TM gap above band 8 of a hexagonal photonic crystal of round rods, with plane group p31m

Light in the plane of an infinite crystal obeys −∇²E = (2πν)² εE, for the field perpendicular to the plane, where ν is 1 over the vacuum wavelength. The cell is spanned by two unit vectors 120° apart. With centres in fractional coordinates, ε = 6 in discs of radius 0.04 centred at (0, 3/4), (1/4, 1/4) and (3/4, 0); ε = 6 in discs of radius 0.09 centred at (0, 0.4), (0.4, 0) and (0.6, 0.6); and ε = 1 elsewhere. Bound max ν₈(k) and min ν₉(k) over the Brillouin zone.

Bounds, including that on |k|, are rounded outwards (lower ones down, upper ones up). So are the percentages that bound gap/midgap, which come from the printed bounds on ν.

Wave vectors are listed in the reciprocal basis, so exp(2πi G·r) is periodic for integers G = (h, j), and |G|² = (4/3)[h² + hj + j²]. The discs fill f = 3×π×0.04²/(√3/2) ≈ 0.01741 and 3×π×0.09²/(√3/2) ≈ 0.08815 of the cell. So ε has mean 1.528 and Fourier coefficients 5 × Σ f F S, where F = 2J₁(x)/x at x = 2π|G| × radius, and S is the mean of exp(−2πi G·r) over the centres. These are the first few, with each entry calculated from unrounded values:

G | G² | x | F | S | coefficient
(1, 0) | 4/3 | 0.29, 0.65 | 0.990, 0.948 | 0.333, −0.206 | −0.057
(1, 1) | 4 | 0.50, 1.13 | 0.969, 0.848 | −0.333 + 0.667i, −0.436 − 0.709i | −0.191 − 0.209i
(2, 0) | 16/3 | 0.58, 1.31 | 0.958, 0.801 | −0.333, 0.539 | 0.163
(2, 1) | 28/3 | 0.77, 1.73 | 0.928, 0.671 | −0.333 + 0.667i, −0.064 + 0.438i | −0.046 + 0.183i
(3, 0) | 12 | 0.87, 1.96 | 0.908, 0.591 | 0.333, 0.539 | 0.167
(2, 2) | 16 | 1.01, 2.26 | 0.879, 0.483 | −0.333, −0.064 + 0.438i | −0.039 + 0.093i
(3, 1) | 52/3 | 1.05, 2.35 | 0.869, 0.450 | 0.333, −0.436 − 0.709i | −0.061 − 0.141i

Write [g] for a function's matrix in the kept plane waves. Ritz's method, with [ε], gives upper bounds. By Cauchy–Schwarz, multiplication by a positive g is at least the operator that is [1/g]⁻¹ on those waves and 0 on the rest. Apply that to g = c − ε, with a constant c > 6. The omitted waves then decouple and see ε = c. So replacing [ε] by c − [1/g]⁻¹ gives lower bounds, so long as each omitted wave has |k + G|² ≥ cν².

Symmetry and time reversal leave 1/12 of the zone, a triangle with corners Γ = (0, 0), M = (1/2, 0) and K = (1/3, 1/3). There |k| ≤ 0.6667, so c = (least omitted |G| − 0.6667)²/1.66², rounded down, serves up to ν = 1.66. Where a coarse search puts the edges:

waves | next G² | c | ν₈ at (1/4, 1/4) | ν₉ at (3/8, 0) | time
13 | 16/3 | 0.979 | ≤ 1.431, no lower bound | ≤ 1.524, no lower bound | 4 ms
43 | 52/3 | 4.43 | ≤ 1.376, no lower bound | ≤ 1.490, no lower bound | 7 ms
121 | 48 | 14.2 | [1.319, 1.349] | [1.417, 1.451] | 54 ms
349 | 388/3 | 41.5 | [1.3391, 1.3432] | [1.4387, 1.4439] | 0.8 s

With 349 waves, the symmetry points and corners have:

k | vacuum ν² | ν₈ | ν₉
Γ | 0, 4/3 (×6), 4 (×6) | [1.314, 1.318] | [1.549, 1.557]
M | 1/3 (×2), 1 (×2), 7/3 (×4), 3 (×2) | [1.334, 1.339] | [1.443, 1.450]
K | 4/9 (×3), 16/9 (×3), 28/9 (×6) | [1.317, 1.322] | [1.495, 1.502]

The quadratic form is convex in k. So on a triangle, the top Ritz value in the centre's eight lowest states is greatest at a corner, and bounds ν₈ from above. Five triangles give ν₈ ≤ 1.3706:

corners | its ν there
Γ, (1/4, 0), (1/6, 1/6) | 1.3402, 1.3252, 1.3342
(1/6, 1/6), M, K | 1.3706, 1.3674, 1.3691
(1/4, 0), (1/3, 1/12), (1/6, 1/6) | 1.3248, 1.3478, 1.3271
(1/4, 0), (3/8, 0), (1/3, 1/12) | 1.3263, 1.3416, 1.3441
(3/8, 0), M, (1/3, 1/12) | 1.3437, 1.3530, 1.3453

For ν₉, take the lower-bound form, replace it by its tangent in k at the centre, and add a large penalty, of rank eight, on its own eight lowest states there. The least eigenvalue is then at most ν₉², and concave in k, so it's least at a corner. Five triangles give ν₉ ≥ 1.4029:

corners | its ν there
Γ, (1/4, 0), (1/6, 1/6) | 1.5238, 1.4816, 1.4748
(1/6, 1/6), M, K | 1.4309, 1.4029, 1.4481
(1/4, 0), (1/3, 1/12), (1/6, 1/6) | 1.4805, 1.4330, 1.4833
(1/4, 0), (3/8, 0), (1/3, 1/12) | 1.4785, 1.4352, 1.4364
(3/8, 0), M, (1/3, 1/12) | 1.4329, 1.4247, 1.4352

Now bisect the worst cell repeatedly, each half keeping its parent's bound if that is better.

triangles | max ν₈ ≤ | min ν₉ ≥ | gap/midgap ≥ | time
1 + 1 | 1.4335 | 1.3696 | not proved | 0.2 s
5 + 5 | 1.3706 | 1.4029 | 2.3% | 1.6 s
20 + 20 | 1.3491 | 1.4309 | 5.8% | 6.7 s
80 + 80 | 1.3439 | 1.4321 | 6.3% | 29 s
240 + 80 | 1.3433 | 1.4321 | 6.3% | 41 s

So 1.3433 < ν < 1.4321 has no TM mode. Conversely ν₈ ≥ 1.3391 at (1/4, 1/4) and ν₉ ≤ 1.4374 at (7/16, 0), which encloses both edges and limits the ratio to 7.1%. Before rounding, the cutoff's uncertainty in those two levels makes up 94% of the enclosures' combined width. Those two Ritz states hold 38% and 39% of their electric energy where ε = 6.

TE modes fill this gap: band 7 runs from below 1.104 at Γ to above 1.502 at K.

With 151 waves and other sizes:

radius | max ν₈ | min ν₉
0.025, 0.075 | [1.405, 1.445] | [1.501, 1.531]
0.035, 0.085 | [1.337, 1.382] | [1.439, 1.485]
0.045, 0.095 | [1.271, 1.315] | [1.364, 1.412]
0.055, 0.105 | [1.229, 1.255] | [1.285, 1.329]